Whole electrons as constraints: CHNO₃ (SMILES O=C[N+](=O)[O-]) as the C–O1 bond stretches, (6e, 6o)

The model geometry is planar Cs, with these bond lengths in Å: C–O1 1.18; C–N 1.53; N–O2 1.21; N–O3 1.20; C–H 1.10. Angles: O1–C–N 121°, O2–N–C 115°, O3–N–C 117°, H–C–N 110°. Dihedral: O1–C–N–O2 180°. From there C–O1 is set to r = 1.18, 2, 2.4 and 2.9 Å, the pieces moving rigidly. At each point H is the Coulomb Hamiltonian of 6 electrons in the 6 active orbitals of a ¹A′ CASSCF/6-31G solution, with 16 inner orbitals (15 a′, 1 a″) kept full. This finite model is defined by its integrals in double precision, and its lower bounds say nothing about the continuum.

The active orbitals are rotated to diagonalize their Löwdin population on one side of the bond, A (O1), assigned to A if that exceeds ½, and made natural within each side. At 2.9 Å, A has orbitals 1 and 2 of these (Cs labels):
1 (a′): O1 2p
2 (a″): O1 2pπ
3 (a″): nonbonding π; O3 2p 51%, O2 2p 49%
4 (a″): C 2pπ
5 (a′): on C; C 2p 67%, C 2s 27%
6 (a″): π*(N–O); N 2p 38%, O3 2p 29%, O2 2p 27%

E(r) is H's lowest singlet eigenvalue, in millihartree (mEh) from −317.281 hartree, and the stretching energy is E(2.9 Å) − E(1.18 Å). Do the density-matrix lower bounds share out fractions of an electron, and what does it buy to forbid that?

Energy bounds are rounded outwards (lower ones down, upper ones up). The gaps and percentages that follow come from the printed numbers.

⟨H⟩ is linear in the one- and two-electron density matrices (the moments), so its minimum under conditions that every state obeys is a lower bound, here certified in interval arithmetic. The minimizing moments are called the optimum. With annihilators a, occupations n = a†a and their total N, ⟨B†B⟩ ≥ 0 for any linear combination B of monomials aa (D), a†a† (Q) or a†a (G). For aaa (T1) or a†aa (T2), the three-electron terms cancel in ⟨B†B + BB†⟩ ≥ 0. The moments are spin-invariant, and obey the sum rules ⟨X(N − 6)⟩ = ⟨XS_z⟩ = 0 for X = 1 or a†a.

A count K, meaning a sum of occupations with integer coefficients, has integer eigenvalues, so ⟨(K − j)(K − j − 1)⟩ ≥ 0 for every whole j. This cut is linear in the moments. It says that if ⟨K⟩ has the fractional part f, then K's variance is at least f(1 − f), where G only asks for 0.

Full CI gives a numerically exact trial state Ψ, and a stretching energy of 214.795 mEh. Each lower bound below is followed by its gap to the trial energy, as a share of that. N_A counts the active electrons on A, and is listed by its mean and variance (rounded and uncertified).
r | E ≤ | N_A in Ψ | E ≥ by DQG | its N_A | E ≥ by DQG+T1+T2 | its N_A
1.18 Å | 0.101 | 2.276, 0.611 | −2.31 (1.1%) | 2.275, 0.598 | 0.043 (0.027%) | 2.276, 0.611
2 Å | 173.534 | 2.092, 0.206 | 164.06 (4.4%) | 2.114, 0.192 | 172.013 (0.71%) | 2.101, 0.201
2.4 Å | 206.247 | 2.018, 0.063 | 199.57 (3.1%) | 2.026, 0.066 | 205.847 (0.19%) | 2.021, 0.063
2.9 Å | 214.896 | 2.002, 0.011 | 211.74 (1.5%) | 2.005, 0.014 | 214.834 (0.029%) | 2.002, 0.011
At 2.9 Å neither optimum clearly breaks the cut for N_A, but other counts can still be too sharp.

At 2.9 Å, Ψ has the leading weights |112110⟩ 0.906, |110112⟩ 0.072, |110211⟩ 0.0098, |212100⟩ 0.0054 (digits are occupations), and the mean occupations 1.00, 1.00, 1.83, 1.01, 1.00, 0.16. The DQG optimum has 1.00, 1.00, 1.82, 1.00, 1.01, 0.16. A search over coefficients 0 and ±1 now adds, at first one at a time, cuts that are violated by over 0.001 (n with no arrow counts both spins). Each line describes the optimum under the cuts above it, only the first few are shown, and a sum marked ≈ was taken before rounding. From DQG, each line's cut is the best of up to six tried.

From DQG, where E ≥ 211.74:
K = n₁↑ + n₅↑ + n₆↓ − n₂↓ − n₆↑ has the mean 0.501 + 0.504 + 0.080 − 0.502 − 0.080 ≈ 0.503 and, from its terms' variances and covariances, the variance 0.250 + 0.250 + 0.074 + 0.250 + 0.074 + 2(−0.232 + 0.000 + 0.082 + 0.005 + 0.003 − 0.111 − 0.012 − 0.012 − 0.070 − 0.001) ≈ 0.202, below 0.503×0.497 = 0.250 (in Ψ, 0.500 and 0.271). Imposing ⟨K(K − 1)⟩ ≥ 0 gives E ≥ 211.97, with 7.3% of the gap closed.
K = n₃↑ + n₄ + n₆↑ − n₃↓ has the mean 1.081 and the variance 0.046, below 0.081×0.919 = 0.074 (in Ψ, 1.087 and 0.091). Imposing ⟨(K − 1)(K − 2)⟩ ≥ 0 gives E ≥ 212.19, with 14% of the gap closed so far.
K = n₃↓ + n₄ + n₆ − n₂ has the mean 1.073 and the variance 0.044, below 0.073×0.927 = 0.068 (in Ψ, 1.082 and 0.079). Imposing ⟨(K − 1)(K − 2)⟩ ≥ 0 gives E ≥ 212.21, with 15% of the gap closed so far.
K = n₁↑ + n₂↑ + n₅↑ has the mean 1.5058 and the variance 0.2435, below 0.5058×0.4942 = 0.2500 (in Ψ, 1.5002 and 0.2500). Imposing ⟨(K − 1)(K − 2)⟩ ≥ 0 gives E ≥ 212.27, with 17% of the gap closed so far.
K = n₄↑ + n₆↑ − n₆↓ has the mean 0.5010 and the variance 0.2425, below 0.5010×0.4990 = 0.2500 (in Ψ, 0.5044 and 0.2607). Imposing ⟨K(K − 1)⟩ ≥ 0 gives E ≥ 212.30, with 18% of the gap closed so far.

At 2 Å, the orbitals are 1 [O1 2pπ, a″], 2 [O1 2p, a′], 3 [nonbonding π, a″], 4 [on C, a′], 5 [C 2pπ, a″] and 6 [π*(N–O), a″], with the first 2 on A. Ψ has the leading weights |112110⟩ 0.688, |122010⟩ 0.101, |110112⟩ 0.057, |102210⟩ 0.048, and the mean occupations 1.05, 1.04, 1.82, 0.96, 0.96, 0.17. The DQG optimum has 1.08, 1.04, 1.81, 0.97, 0.94, 0.17.

From DQG, where E ≥ 164.06:
K = n₁↑ + n₃↑ − n₃↓ has the mean 0.538 + 0.904 − 0.904 ≈ 0.538 and, from its terms' variances and covariances, the variance 0.249 + 0.086 + 0.086 + 2(−0.033 + 0.016 − 0.082) ≈ 0.223, below 0.538×0.462 = 0.249 (in Ψ, 0.525 and 0.249). Imposing ⟨K(K − 1)⟩ ≥ 0 gives E ≥ 164.27, with 2.2% of the gap closed.
K = n₁↑ + n₂↑ + n₄↑ has the mean 1.5401 and the variance 0.2398, below 0.5401×0.4599 = 0.2484 (in Ψ, 1.5260 and 0.2493). Imposing ⟨(K − 1)(K − 2)⟩ ≥ 0 gives E ≥ 164.42, with 3.8% of the gap closed so far.
K = n₂↑ + n₄↑ − n₅↓ has the mean 0.5336 and the variance 0.2421, below 0.5336×0.4664 = 0.2489 (in Ψ, 0.5211 and 0.2533). Imposing ⟨K(K − 1)⟩ ≥ 0 gives E ≥ 164.54, with 5.1% of the gap closed so far.
K = n₂ + n₄ has the mean 2.0081 and the variance 0.0007, below 0.0081×0.9919 = 0.0080 (in Ψ, 2.0011 and 0.0064). Imposing ⟨(K − 2)(K − 3)⟩ ≥ 0 gives E ≥ 164.60, with 5.7% of the gap closed so far.

The lower bounds after up to 31 such cuts each (at most 12 a round), with the share of each gap that the cut for N_A alone closes, and that all of them close (– if the search found none violated by over 0.001 at the start, or there was no gap):
r | DQG and cuts | N_A alone | all cuts | DQG+T1+T2 and cuts | N_A alone | all cuts
1.18 Å | −2.31 (1.1%) | – | – | 0.043 (0.027%) | – | –
2 Å | 164.65 (4.1%) | – | 6.2% | 172.013 (0.71%) | – | –
2.4 Å | 200.03 (2.9%) | – | 6.9% | 205.847 (0.19%) | – | –
2.9 Å | 212.50 (1.1%) | – | 24% | 214.834 (0.029%) | – | –

At 2.9 Å, DQG with cuts (7.2 s, the whole search included) is still looser than DQG+T1+T2 without (0.8 s). In this orbital space the stretching energy is at least 211.74 − 0.101 = 211.639 mEh by DQG, and at least 214.834 − 0.101 = 214.733 by DQG+T1+T2.